A donor in a square quantum well in a strong magnetic field

A unit charge sits at the origin, and the electron is kept to 0 < z < 4 by hard walls, with no image forces. In effective atomic units the nonrelativistic electron has H = ½(p + A)² − 25 − 1/r, with A = 25(−y, x, 0), so B = 50, and the lowest Landau level is at 0. In the 3D continuum, enclose E, the lowest level with L_z = 0.

Bounds, including those on constants and percentages, are rounded outwards (lower ones down, upper ones up), as are the least and greatest depths. Gaps and percentages come from the printed numbers.

Since 1/r ≤ 1/z, one-dimensional hydrogen gives E ≥ −1/2. Binding is measured from the empty well's lowest level, (1/32)π² ≈ 0.308425.

The Landau level n costs 50n. Let Vₙ(z) be the attraction's element between levels 0 and n. A unit charge at the origin has V₀ = 5·g, with ζ = 5·|z| and g = √π exp(ζ²) erfc ζ. That peaks at √(25π) ≤ 8.87, where (Vₙ/V₀)² = 1/4, 9/64 and 25/256 for n = 1, 2, 3, and falls as 1/|z| − 0.02/|z|³. On n ≥ 1, a computed matrix norm gives 1/r ≤ 1.61n√B, so the attraction and E use at most 1.61/√50 + 0.30843/50 ≤ 0.24 of those levels' cost. Completing the square on them puts E between the lowest levels of the 1D wells V₀ and
  W = V₀ + Y/0.76,  Y = Σ Vₙχₙ over all n ≥ 1.
Freezing z gives χₙ = Vₙ/(50n), and Schur's test allows the smoothed χₙ = (50n + ½p_z²)⁻¹Vₙ, taken on the whole line. The table's Y is summed from unrounded Vₙ.
z | axial attraction | V₀ | V₁ | V₂ | frozen Y | smoothed Y
0 | ∞ | 8.86 | 4.43 | 3.3 | 0.69 | 0.35
0.05 | 20.0 | 6.83 | 2.59 | 1.6 | 0.18 | 0.14
0.1 | 10.0 | 5.46 | 1.59 | 0.83 | 0.060 | 0.064
0.2 | 5.00 | 3.79 | 0.684 | 0.25 | 0.010 | 0.014
0.4 | 2.50 | 2.26 | 0.185 | 0.036 | 7.0e-4 | 0.0011
1 | 1.00 | 0.981 | 0.0179 | 9.2e-4 | 6.4e-6 | 7.4e-6
4 | 0.250 | 0.250 | 3.10e-4 | 1.2e-6 | 1.9e-9 | 1.9e-9

The nodes of u″ = −q²u, q² = 2(depth + ε), count the levels below ε. Take ε = −0.539 with the frozen W's greatest depth in each step, and ε = −0.338 with V₀'s least. Start from u(0) = 0, and carry q and u′/u unrounded.
z | greatest | q | final u′/u | least | q | final u′/u
0 to 0.18 | 9.78 | 4.30 | 4.40 | 4.03 | 2.72 | 5.11
0.18 to 0.28 | 4.07 | 2.66 | 2.53 | 2.99 | 2.30 | 3.00
0.28 to 0.38 | 3.01 | 2.22 | 1.62 | 2.35 | 2.01 | 1.99
0.38 to 0.48 | 2.37 | 1.91 | 1.07 | 1.93 | 1.78 | 1.39
0.48 to 0.58 | 1.94 | 1.67 | 0.710 | 1.63 | 1.61 | 0.990
0.58 to 0.69 | 1.64 | 1.48 | 0.432 | 1.39 | 1.45 | 0.681
0.69 to 0.81 | 1.4 | 1.31 | 0.212 | 1.19 | 1.31 | 0.439
0.81 to 0.9 | 1.21 | 1.16 | 0.0894 | 1.08 | 1.22 | 0.293
0.9 to 1.1 | 1.09 | 1.05 | −0.132 | 0.894 | 1.05 | 0.0637
1.1 to 1.3 | 0.898 | 0.847 | −0.284 | 0.759 | 0.918 | −0.105
1.3 to 1.5 | 0.762 | 0.668 | −0.397 | 0.659 | 0.801 | −0.240
1.5 to 1.7 | 0.662 | 0.496 | −0.485 | 0.583 | 0.700 | −0.356
1.7 to 2 | 0.586 | 0.307 | −0.601 | 0.497 | 0.564 | −0.507
2 to 2.5 | 0.499 | 0.283i | −0.800 | 0.397 | 0.344 | −0.761
2.5 to 4 | 0.4 | 0.527i | −666 | 0.249 | 0.422i | 54.1 (after a node)
With 0 and 1 nodes, −0.539 ≤ E ≤ −0.338.

With fine steps, and χ₁ to χ_N smoothed and used in the trial f(z)(|0⟩ + Σχₙ|n⟩):
N | lower | upper | gap/binding | seconds
0 | −0.42173 | −0.42125 | 0.066% | 0.1
1 | −0.42181 | −0.42131 | 0.069% | 0.1
Relative gaps use the electron's binding energy at the best upper bound, 0.729735. The adiabatic approximation, which keeps V₀ alone, has its level between −0.42132 and −0.42125. So the fine steps account for a gap of at most 0.0096%, and that approximation misses at most 0.066% of the binding. The binding energy is overstated 1.11 times by 1/r ≤ 1/z.

The adiabatic state has ⟨V₀⟩ ≈ 0.909, ⟨z⟩ ≈ 1.4 and √⟨z²⟩ ≈ 1.60 (uncertified), and rms distance from the axis √(2/50) ≈ 0.200.

Varying L_z:
L_z | lower | upper
0 | −0.42181 | −0.42131
−1 | −0.38885 | −0.38867
−2 | −0.36552 | −0.36540
−3 | −0.347138 | −0.347054
−4 | −0.331857 | −0.331787
−5 | −0.318714 | −0.318652